How many s, p, d, f and g electrons does the francium atom have?

The francium atom has 87 electrons and a fixed nucleus, with H = Σᵢ(−½∇ᵢ² − 87/rᵢ) + W (continuum, nonrelativistic, atomic units), where W sums 1/rᵢⱼ over 3741 pairs. Let n count the electrons with orbital angular momentum l. Bound ⟨n⟩ in an exact ground state, of energy E.

Bounds are rounded outwards (lower ones down, upper ones up). The gap and percentages come from the printed numbers.

The Hartree–Fock determinant [Rn] 7s ²S gives E ≤ −22475. So for any number t, a lower bound L on H + tn gives, in the ground state, t⟨n⟩ ≥ L − E ≥ L + 22475. Smearing the 87 electrons to Gaussians of width s lowers their repulsion, and their difference from a screening charge (charges q shaped like exp(−r²/a²)) has a positive Coulomb energy. Dropping that square gives Onsager's inequality W ≥ Σᵢu(rᵢ) − D, with u(r) = maxₛ[Σq erf(r/√(a² + s²))/r − 1/(√(2π)s)] and D = ΣΣqq′/√(π(a² + a′²)). That leaves independent electrons, whose lowest levels we add up. At t = 0, (q, a) = (4, 0.025), (16.1, 0.095), (38, 0.3), (26.9, 1) gives D ≤ 8768.68 (the unrounded sum of self-energies near 255, 1089, 1920, 289 and cross terms near 740, 570, 121, 2194, 486, 1105). At a few radii, with one term for each Gaussian and the smeared electron's self-energy last, adding the terms as rounded:

r | best s | u(r) | screened charge 87 − ru
0.01 | 0.013 | 154 + 189 + 143 + 30 − 31 = 485 | 82.2
0.03 | 0.017 | 112 + 182 + 142 + 30 − 23 = 443 | 73.7
0.1 | 0.036 | 39.9 + 134.6 + 136.9 + 30.2 − 11.1 = 330.5 | 54.0
0.3 | 0.086 | 13.3 + 53.6 + 104.6 + 29.4 − 4.6 = 196.3 | 28.1
1 | 0.31 | 4.00 + 16.10 + 37.96 + 22.15 − 1.29 = 78.92 | 8.1
3 | 1.2 | 1.33 + 5.36 + 12.66 + 8.91 − 0.33 = 27.93 | 3.2
10 | 4.2 | 0.400 + 1.609 + 3.797 + 2.687 − 0.095 = 8.398 | 3.0

Lower bounds on the filled levels of −½∇² − 87/r + u are 1s² −3314.60, 2s² −572.34, 2p⁶ −554.31, 3s² −142.54, 3p⁶ −133.41, 3d¹⁰ −115.98, 4s² −35.07, 4p⁶ −30.87, 4d¹⁰ −22.99, 4f¹⁴ −12.08, 5s² −7.57, 5p⁶ −5.98, 5d¹⁰ −3.21, 6s² −1.37, 6p⁶ −1.00, 6d −0.54, so E ≥ −14091.86 − 8768.68 ≥ −22861. That gap, 386 or 1.7% of the upper bound's size, gets divided by t, so t can't be small, while a large t distorts the atom.

The term tn shifts every level of one l by t, so t > 0 bounds the count from below and t < 0 from above. Each time the screening is refitted and the levels are refilled. An l that the determinant leaves empty is only lowered. The table has the best t tried from a round series, and, if that gives information, a smaller and a larger one.

l | t | L | count
s | 200 | −21682 | ≥ 3.9
s | 500 | −20481 | ≥ 3.9
s | 1000 | −19307 | ≥ 3.1
s | −20 | −23373 | ≤ 44.9
s | −50 | −24541 | ≤ 41.4
s | −100 | −27202 | ≤ 47.3
p | 70 | −21784 | ≥ 9.8
p | 150 | −20851 | ≥ 10.8
p | 300 | −19947 | ≥ 8.4
p | −15 | −23453 | ≤ 65.2
p | −30 | −24162 | ≤ 56.3
p | −70 | −26543 | ≤ 58.2
d | 50 | −22055 | ≥ 8.4
d | 100 | −21555 | ≥ 9.2
d | 200 | −21113 | ≥ 6.8
d | −15 | −23495 | ≤ 68.0
d | −30 | −24267 | ≤ 59.8
d | −70 | −26763 | ≤ 61.3
f | 3000 | −22595 | ≥ −0.1 (no information)
f | −20 | −23575 | ≤ 55.0
f | −50 | −24984 | ≤ 50.2
f | −100 | −27914 | ≤ 54.4
g | −15 | −23111 | ≤ 42.4
g | −30 | −23577 | ≤ 36.8
g | −70 | −25471 | ≤ 42.8

With the s levels raised by 500, (q, a) = (3.6, 0.024), (15.1, 0.089), (35.7, 0.29), (30.7, 0.96) gives D ≤ 8457.01 and, per electron, the lower bounds 1s² −2824.10, 2p⁶ −562.34, 3p⁶ −139.67, 3d¹⁰ −122.58, 2s² −80.10, 4p⁶ −34.14, 4d¹⁰ −26.30, 4f¹⁴ −15.60, 5p⁶ −6.82, 5d¹⁰ −3.88, 6p⁶ −1.04, 5f⁹ −0.57, so H + tn ≥ −12023.59 − 8457.01 ≥ −20481. Compared with t = 0, the filling has 9 more in 5f, with 2 fewer in 3s, 2 fewer in 4s, 2 fewer in 5s, 2 fewer in 6s and 1 fewer in 6d. Hence the s count is ≥ (−20481 + 22475)/500 ≥ 3.9.

With the p levels lowered by 30, (q, a) = (4.8, 0.027), (19.2, 0.11), (34.6, 0.34), (24.2, 2.2) gives D ≤ 7475.55 and, per electron, the lower bounds 1s² −3333.81, 2p⁶ −604.96, 2s² −593.23, 3p⁶ −183.61, 3s² −162.75, 3d¹⁰ −136.45, 4p⁶ −78.66, 4s² −52.84, 5p⁶ −48.66, 4d¹⁰ −40.91, 6p⁶ −37.75, 7p⁶ −33.08, 8p⁶ −31.29, 9p⁶ −30.70, 10p⁶ −30.46, 11p⁵ −30.33, so H + tn ≥ −16685.53 − 7475.55 ≥ −24162. Compared with t = 0, the filling has 6 more in 7p, 6 more in 8p, 6 more in 9p, 6 more in 10p and 5 more in 11p, with 14 fewer in 4f, 2 fewer in 5s, 10 fewer in 5d, 2 fewer in 6s and 1 fewer in 6d. Hence the p count is ≤ (−24162 + 22475)/(−30) ≤ 56.3.

With the f levels lowered by 50, (q, a) = (5.6, 0.031), (23.6, 0.13), (27.1, 0.4), (27.9, 1.7) gives D ≤ 7314.37 and, per electron, the lower bounds 1s² −3347.08, 2s² −599.94, 2p⁶ −582.17, 3s² −166.53, 3p⁶ −157.56, 3d¹⁰ −140.68, 4f¹⁴ −82.49, 5f¹⁴ −59.83, 4s² −54.80, 6f¹⁴ −52.53, 4p⁶ −50.67, 7f⁹ −50.60, so H + tn ≥ −17669.20 − 7314.37 ≥ −24984. Compared with t = 0, the filling has 14 more in 5f, 14 more in 6f and 9 more in 7f, with 10 fewer in 4d, 2 fewer in 5s, 6 fewer in 5p, 10 fewer in 5d, 2 fewer in 6s, 6 fewer in 6p and 1 fewer in 6d. Hence the f count is ≤ (−24984 + 22475)/(−50) ≤ 50.2.

Taking the best rows, and that each count lies between 0 and 87:

l | determinant | certified
s | 2 + 2 + 2 + 2 + 2 + 2 + 1 | 3.9 to 41.4
p | 6 + 6 + 6 + 6 + 6 | 10.8 to 56.3
d | 10 + 10 + 10 | 9.2 to 59.8
f | 14 | 0.0 to 50.2
g | 0 | 0.0 to 36.8

The lower bounds account for 23.9 of the 87 electrons, or 27%. The table shows a positive mean count for s, p and d, and leaves that open for f and g.